A parabolic quantum dot with Dresselhaus coupling in a magnetic field

An electron in the continuum plane has H = ½π² + 1.125r² + 0.75(σ_xπ_x − σ_yπ_y) − 0.25σ_z, with π = p + 2(−y, x) for a field B = 4, Pauli matrices σ and ħ = m = e = 1. Enclose E, the second level with J = L_z − σ_z/2 = 3/2.

Bounds, including intermediate ones, are rounded outwards (lower ones down, upper ones up). Relative gaps and percentages come from the printed numbers.

The Fock–Darwin frequencies are Ω = √(2.25 + 4) = 2.5 and Ω ± B/2 = 4.5 and 0.5. With n₊ and n₋ circular quanta, L_z = n₊ − n₋ and the energy is 2.5 + 4.5n₊ + ½n₋ − 0.25σ_z. The coupling raises n₊ while turning ↓ to ↑, with the squared element (0.75·4.5)²(n₊ + 1)/2.5 = 4.55625(n₊ + 1), and raises n₋ while turning ↑ to ↓, with 0.05625(n₋ + 1). The sector is a chain with energies aᵢ and bonds bᵢ from i to i + 1:
i | n₊, n₋, spin | aᵢ | bᵢ²
0 | 1, 0, ↓ | 7.25 | 9.1125
1 | 2, 0, ↑ | 11.25 | 0.05625
2 | 2, 1, ↓ | 12.25 | 13.66875
3 | 3, 1, ↑ | 16.25 | 0.1125
4 | 3, 2, ↓ | 17.25 | 18.225
5 | 4, 2, ↑ | 21.25 | 0.16875
6 | 4, 3, ↓ | 22.25 | 729/32
7 | 5, 3, ↑ | 26.25 | 0.225

Cutting the chain gives upper bounds. For lower bounds, Cauchy–Schwarz trades each bond b of the tail for shifts −w and −b²/w of its two sites. If the tail then stays above ε, there are at most as many levels below ε as negative pivots dᵢ = aᵢ − ε − bᵢ²/dᵢ₊₁.

Keep 3 sites, with w alternating between 2.3 and 0.023 from b₂ on. Site 3 becomes 16.25 − 0.023 − 13.66875/2.3 ≥ 10.2, and site 4 becomes 17.25 − 2.3 − 0.1125/0.023 ≥ 10.0. Every two sites these rise by 3.0 and 2.6. At ε = 9.9:
  d₂ = 2.35 − 2.3 ≈ 0.0500
  d₁ = 1.35 − 0.05625/0.0500 ≈ 0.225
  d₀ = −2.65 − 9.1125/0.225 ≈ −43
With one negative pivot, E ≥ 9.9. The plain cut at ε = 12.2 has
  d₂ = 0.05
  d₁ = −0.95 − 0.05625/0.0500 ≈ −2.075
  d₀ = −4.95 + 9.1125/2.075 ≈ −0.56
With two negative pivots, E ≤ 12.2.

Keep 6 sites, with w alternating between 0.016 and 1.5 from b₅ on. Site 6 becomes 22.25 − 1.5 − 0.16875/0.016 ≥ 10.2031250, and site 7 becomes 26.25 − 0.016 − (729/32)/1.5 ≥ 11.0465000. Every two sites these rise by 1.5 and 2.0. At ε = 10.0320662:
  d₅ = 11.2179338 − 0.016 ≈ 11.2019338
  d₄ = 7.2179338 − 18.225/11.2019338 ≈ 5.59098257
  d₃ = 6.2179338 − 0.1125/5.59098257 ≈ 6.1978121132
  d₂ = 2.2179338 − 13.66875/6.1978121132 ≈ 0.0125184453
  d₁ = 1.2179338 − 0.05625/0.0125184453 ≈ −3.2754357
  d₀ = −2.7820662 + 9.1125/3.2754357 ≈ 0.0000064
With one negative pivot, E ≥ 10.0320662. The plain cut at ε = 10.0320684 has
  d₅ = 11.2179316
  d₄ = 7.2179316 − 18.225/11.2179316 ≈ 5.5933005
  d₃ = 6.2179316 − 0.1125/5.5933005 ≈ 6.197818252
  d₂ = 2.2179316 − 13.66875/6.197818252 ≈ 0.0125184297
  d₁ = 1.2179316 − 0.05625/0.0125184297 ≈ −3.2754435
  d₀ = −2.7820684 + 9.1125/3.2754435 ≈ −0.0000024
With two negative pivots, E ≤ 10.0320684.

In exact arithmetic, with gaps relative to the oscillator energy 2.5:
sites | first w | lower | upper | relative gap | seconds
2 | 0.44 | 9.8 | 12.9 | 1.2 | 0.04
3 | 2.3 | 9.9 | 12.2 | 0.92 | 0.04
4 | 0.021 | 10.0318 | 10.0374 | 0.0022 | 0.04
5 | 1.7 | 10.0319 | 10.0333 | 5.6e-4 | 0.04
6 | 0.016 | 10.0320662 | 10.0320684 | 8.8e-7 | 0.04
8 | 0.015 | 10.03206626902 | 10.03206626929 | 1.1e-10 | 0.04

The eigenstate's weights on sites 0 to 5 are about 0.0024, 0.0020, 0.7335, 0.2610, 9.4e-4 and 1.4e-4 (uncertified). They give ⟨σ_z⟩ ≈ −0.474. Second-order perturbation theory from site 1 gives 11.25 + 9.1125/4 − 0.05625/1 ≈ 13.472, which is above the best upper bound by 138% of 2.5.

The lowest level at six values of J:
J | without the coupling | lower | upper
3/2 | 7.25 | 5.62651 | 5.62652
1/2 | 2.75 | 1.82311 | 1.82312
−1/2 | 2.25 | 2.06449 | 2.06450
−3/2 | 2.75 | 2.47386 | 2.47387
−5/2 | 3.25 | 2.90376 | 2.90377
−7/2 | 3.75 | 3.34439 | 3.34440
Of these, J = 1/2 is the lowest. Any other J has n₊ ≥ 2 or n₋ ≥ 4, so its quanta carry at least 2. Completing squares with a share 0.7 of that energy absorbs the coupling, and leaves at least 2.5 + 0.3·2 + min(0.25 − 1.0125/0.7, −0.25 − 0.1125/0.7) ≥ 1.903, so J = 1/2 is the ground state.